The band edge of a layered potential

(a) A particle on the line has H = −d²/dx² + V (ħ²/2m = 1). V is periodic, and each period has layers of widths w = (1/2, 1/4) and heights h = (0, 4). Enclose the bottom E₀ of the spectrum.
(b) As in (a), with h = (0, 6).
(c) As in (a), with h = (0, 16).

Bounds are rounded outwards (lower ones down, upper ones up), the free gap is rounded down, and the rank-one test's sum is rounded up. Percentages come from the rounded numbers as printed.

(a) The bottom belongs to a periodic function, and H ≥ V + W′ − W² for any W. The mean of V is μ = 1/(3/4) = 4/3, an upper bound. With W′ = μ − V, W passes the interfaces at 0, 2/3, 0 plus a constant, so centring it gives E₀ ≥ 4/3 − (1/3)² = 11/9 > 1.222222.

On one period −d²/dx² ≥ Δ(1 − |1⟩⟨1|), with Δ ≤ 4π²/(Σw)², the free gap, and |1⟩ the normalized constant. By Cauchy–Schwarz, H ≥ E if E < Δ and Σw/(h + Δ − E) ≤ Σw/Δ. Here 64π²/9 > 69 = Δ, and E = 32/25 passes the rank-one test: 25/3386 + 25/7172 ≤ 0.01086913 ≤ 1/92. So E₀ ≥ 32/25 = 1.28.

For an upper bound let g be periodic with mean zero and g″ = V − μ, so that ∫Vg = −∫g′². At depth t in each layer, the first-order correction is
  g = −1/72 + t/3 − 2t²/3: ∫g′² = 1/54, ∫g² = 1/5760
  g = −1/72 − t/3 + 4t²/3: ∫g′² = 1/108, ∫g² = 7/34560
In all ∫g′² = 1/36, ∫g² = 13/34560 and ∫(V − μ)g² = 1/3240. So 1 + g gives E₀ ≤ 4/3 + (−1/36 + 1/3240)/(3/4 + 13/34560) = 33628/25933 < 1.296727.

So 1.280000 ≤ E₀ ≤ 1.296727, a gap of 46% of the depth below V's mean (0.0366). Numerically (uncertified) E₀ ≈ 1.2967204. On the same scale the lower bounds 1.222222 and 1.280000 miss it by 204% and 46%, and the upper bounds 1.333334 and 1.296727 by 100% and 0.018%.

(b) The mean of V is μ = (3/2)/(3/4) = 2, an upper bound. With W′ = μ − V, W passes the interfaces at 0, 1, 0 plus a constant, so centring it gives E₀ ≥ 2 − (1/2)² = 7/4 = 1.75.

Here 64π²/9 > 69 = Δ, and E = 47/25 passes the rank-one test: 25/3356 + 25/7312 ≤ 0.0108684 ≤ 1/92. So E₀ ≥ 47/25 = 1.88.

At depth t in each layer, the first-order correction is
  g = −1/48 + t/2 − t²: ∫g′² = 1/24, ∫g² = 1/2560
  g = −1/48 − t/2 + 2t²: ∫g′² = 1/48, ∫g² = 7/15360
In all ∫g′² = 1/16, ∫g² = 13/15360 and ∫(V − μ)g² = 1/960. So 1 + g gives E₀ ≤ 2 + (−1/16 + 1/960)/(3/4 + 13/15360) = 22122/11533 < 1.91815.

So 1.88000 ≤ E₀ ≤ 1.91815, a gap of 47% of the depth below V's mean (0.0819). Numerically (uncertified) E₀ ≈ 1.918118. On the same scale the lower bounds 1.75000 and 1.88000 miss it by 205% and 47%, and the upper bounds 2.00000 and 1.91815 by 100% and 0.039%.

(c) The mean of V is μ = 4/(3/4) = 16/3, an upper bound. With W′ = μ − V, W passes the interfaces at 0, 8/3, 0 plus a constant, so centring it gives E₀ ≥ 16/3 − (4/3)² = 32/9 > 3.5555.

Here 64π²/9 > 69 = Δ, and E = 73/16 passes the rank-one test: 8/1031 + 4/1287 ≤ 0.0108675 ≤ 1/92. So E₀ ≥ 73/16 = 4.5625.

At depth t in each layer, the first-order correction is
  g = −1/18 + 4t/3 − 8t²/3: ∫g′² = 8/27, ∫g² = 1/360
  g = −1/18 − 4t/3 + 16t²/3: ∫g′² = 4/27, ∫g² = 7/2160
In all ∫g′² = 4/9, ∫g² = 13/2160 and ∫(V − μ)g² = 8/405. So 1 + g gives E₀ ≤ 16/3 + (−4/9 + 8/405)/(3/4 + 13/2160) = 7792/1633 < 4.7716.

So 4.5625 ≤ E₀ ≤ 4.7716, a gap of 37% of the depth below V's mean (0.563). Numerically (uncertified) E₀ ≈ 4.76988. On the same scale the lower bounds 3.5555 and 4.5625 miss it by 216% and 37%, and the upper bounds 5.3334 and 4.7716 by 100% and 0.31%.